Bounds on ground-state correlations in the extended Hubbard model on the chain at n = 2/5

Spin-½ electrons move on an infinite one-dimensional lattice. The bonds are j–(j+1). Each site has two bonds.

  H = Σ_bonds [−t T_ij + V n_i n_j] + Σ_sites U d_i,

with T_ij = Σ_σ (c†_iσ c_jσ + h.c.), n_i = n_i↑ + n_i↓ and d_i = n_i↑ n_i↓. Here t = 1, V = −0.5 and U = 4. There are n = 2/5 electrons per site, and e is the ground-state energy per site. What can be proved about ⟨d_0⟩ and ⟨S_0·S_1⟩, with S_i the spin at i, and about other local means, in any ground state averaged over the translations and point symmetries of H?

Bounds and proved ranges are rounded outwards (lower ends down, upper ends up), and a tiny safety margin can shift even round values. Percentages and ratios come from the printed numbers.

Averaging also over spin rotations changes none of the means bounded here. The state's expectation values (moments) have the given density, and obey four more kinds of constraint. Minimizing and maximizing a mean over all symmetric moments that do so is a semidefinite program, whose dual certifies the range.

Positivity: ⟨O†O⟩ ≥ 0 for every O on one bond, and for all linear combinations of the following. Operators are taken from windows: those of radius 0 to 7, counted in bonds, around the site 0 hold 1, 3, 5, 7, 9, 11, 13 and 15 sites. The largest supplies c_i; b_i. That of radius 4 supplies S_i; {n_i, n_i²}; c_i c_i; c†_i c_j; c_i c_j; ñ_i c_j; S_i c_j; c†_i c_j c_j; S_i S_j; S_i c_l; ñ_i c_l. Here a pair i, j is a bond; l is two bonds from i; ñ_i = n_i − 1; b_iσ = (2n_i,−σ − 1)c_iσ. Adjoints and all spin components are included. Positivity is also imposed for all O on the sites 0 1 2. These involve 759 moments and give e ≥ −0.7208.

Energy: a ground state lies below every trial state. Uncorrelated sites, filled at random so as to minimize just the on-site terms, have energy −0.08. A Hartree–Fock state (local spins up to 0.20, a net spin of 0.20 per site) gives e ≤ −0.6396. Matrix-product states of bond dimension 16, 40 and 100 give e ≤ −0.7089, −0.7104 and −0.7107. So the moments' energy is held below −0.7107.

Stationarity: ⟨[H, O]⟩ = 0 for every number-conserving O. A search among O of low degree gave seven independent equations with no new moments.

Stability: the state is a ground state of H − μN for some chemical potential μ, so ⟨O†[H − μN, O]⟩ ≥ 0. This is imposed for linear combinations of one-site operators from the window of radius 4. Since μ is unknown, they have to conserve N. For Hermitian O it is the sum rule ⟨[O, [H, O]]⟩ ≥ 0, and with X_ij = Σ_σ (c†_iσ c_jσ + h.c.) n_i,−σ:
  O = d_0 gives 2⟨X_01⟩ ≥ 0;
  O = n_0 gives 2⟨T_01⟩ ≥ 0.

The table has the proved ranges as constraints are added, and then as some are weakened again.
constraints | ⟨d_0⟩ | ⟨S_0·S_1⟩ | seconds
single bonds and energy | 0.0000 to 0.0335 | −0.1340 to 0.0149 | <0.1
positivity and energy | 0.0029 to 0.0179 | −0.0695 to −0.0282 | 6
+ stationarity | 0.0060 to 0.0139 | −0.0670 to −0.0293 | 5
+ stability | 0.0060 to 0.0139 | −0.0670 to −0.0293 | 5
all four, with the mean-field ceiling −0.6396 | 0.0000 to 0.0282 | −0.1013 to 0.0234 | 5
no energy ceiling | 0.0000 to 0.2001 | −0.1594 to 0.1001 | 4
no energy ceiling and no stability | 0.0000 to 0.2001 | −0.1600 to 0.1001 | 4
For ⟨d_0⟩, stationarity narrows the range by 47%. With no ceiling it is 25 times as wide. For ⟨S_0·S_1⟩, stationarity narrows the range by 8.7%. With no ceiling it is 6.9 times as wide.

With all constraints, and P_ij = c†_i↑ c†_i↓ c_j↓ c_j↑ + h.c., the proved ranges are these, beside uncertified values.
mean | bonds apart | proved range | best trial state | mean field
⟨d_0⟩ | 0 | 0.0060 to 0.0139 | 0.0106 | 0.0000
⟨T_01⟩ | 1 | 0.693 to 0.715 | 0.705 | 0.605
⟨T_02⟩ | 2 | 0.485 to 0.593 | 0.548 | 0.187
⟨T_03⟩ | 3 | 0.233 to 0.427 | 0.358 | −0.125
⟨T_04⟩ | 4 | 0.006 to 0.243 | 0.164 | −0.151
⟨S_0·S_1⟩ | 1 | −0.0670 to −0.0293 | −0.0538 | 0.0171
⟨S_0·S_2⟩ | 2 | −0.071 to −0.022 | −0.047 | 0.038
⟨S_0·S_3⟩ | 3 | −0.091 to 0.032 | −0.024 | 0.039
⟨S_0·S_4⟩ | 4 | −0.105 to 0.098 | −0.003 | 0.039
⟨n_0 n_1⟩ | 1 | 0.071 to 0.118 | 0.097 | 0.068
⟨n_0 n_2⟩ | 2 | 0.103 to 0.153 | 0.130 | 0.151
⟨n_0 n_3⟩ | 3 | 0.094 to 0.195 | 0.147 | 0.156
⟨n_0 n_4⟩ | 4 | 0.085 to 0.224 | 0.154 | 0.154
⟨P_01⟩ | 1 | 0.009 to 0.025 | 0.018 | 0.000
⟨P_02⟩ | 2 | 0.000 to 0.022 | 0.011 | 0.000
⟨P_03⟩ | 3 | −0.013 to 0.026 | 0.004 | 0.000

The sign of the spin correlation is antiferromagnetic for ⟨S_0·S_1⟩ and ⟨S_0·S_2⟩, and left open for ⟨S_0·S_3⟩ and ⟨S_0·S_4⟩. The ranges exclude the mean-field value of 10 of these means. The energy itself is known to 1.6% of the 0.6307 gained over the uncorrelated sites: −0.7208 ≤ e ≤ −0.7107.